Exact dimer ground states of the spin-(5/2, 5/2, 1) diamond chain

Each cell n ∈ ℤ has spins aₙ, bₙ and cₙ of lengths 5/2, 5/2 and 1 (ħ = 1), in that order. With Tₙ = aₙ + bₙ,

H = D + λV, D = Σₙ 0.5 Tₙ², V = Σₙ [cₙ·Tₙ₊₁ + cₙ·Tₙ].

Singlets on these dimers have energy 0. Bracket the range −λ₋ ≤ λ ≤ λ₊ in which no state is lower.

If C is a spin, or a sum of spins, outside a dimer of total spin T, and has length at most ℓ, then −r T²/2 ≤ C·T ≤ ℓ T²/2, with r = 1 for ℓ = ½ and ℓ + 1 otherwise, the triplet being the worst case. H ≥ 0 as long as each dimer's term in D pays for its terms in λV.

For λ > 0, the terms of V, grouped by dimer, obey (cₙ₋₁ + cₙ)·Tₙ ≥ −3 Tₙ²/2, so λ₊ ≥ 1/3.

Any state with ⟨λV⟩ < 0 wins once |λ| > ⟨D⟩/|⟨V⟩|. Trial states that gained little or nothing are left out. As a product state that repeats every two cells, couple a₁ with b₁ to a singlet, so that ⟨a₁·b₁⟩ = −35/4; couple a₂ + c₂ (spin 7/2) with b₂ to total spin 1, pointing down, so that ⟨a₂·b₂⟩ = −225/28, ⟨b₂·c₂⟩ = −45/14, ⟨aᶻ₂⟩ = −45/28, ⟨cᶻ₂⟩ = −9/14 and ⟨bᶻ₂⟩ = 5/4; point c₁ up. Per cell this has ⟨D⟩ = 5/14 and ⟨V⟩ = −15/28, so λ₊ ≤ 2/3. The best state of a finite run, with singlets and unpolarized lone spins elsewhere, gives λ₊ ≤ 1/2 on a₁b₁c₁ (total spin 0) and 1/3 on c₁…c₂ (1). So λ₊ = 1/3 exactly. The upper bound comes from the finite run c₁…c₂, by a separate certificate that is not printed.

For λ < 0, the terms of −V, grouped by dimer, obey −(cₙ₋₁ + cₙ)·Tₙ ≥ −2 Tₙ²/2, so λ₋ ≥ 1/2.

As a product state that repeats every cell, point a₁, b₁, c₁ up. Per cell this has ⟨D⟩ = 15 and ⟨V⟩ = 10, so λ₋ ≤ 3/2. Finite runs give λ₋ ≤ 1 on a₁b₁c₁ (total spin 2) and 1/2 on c₁…c₂ (3). So λ₋ = 1/2 exactly. The upper bound comes from the finite run c₁…c₂, by a separate certificate that is not printed.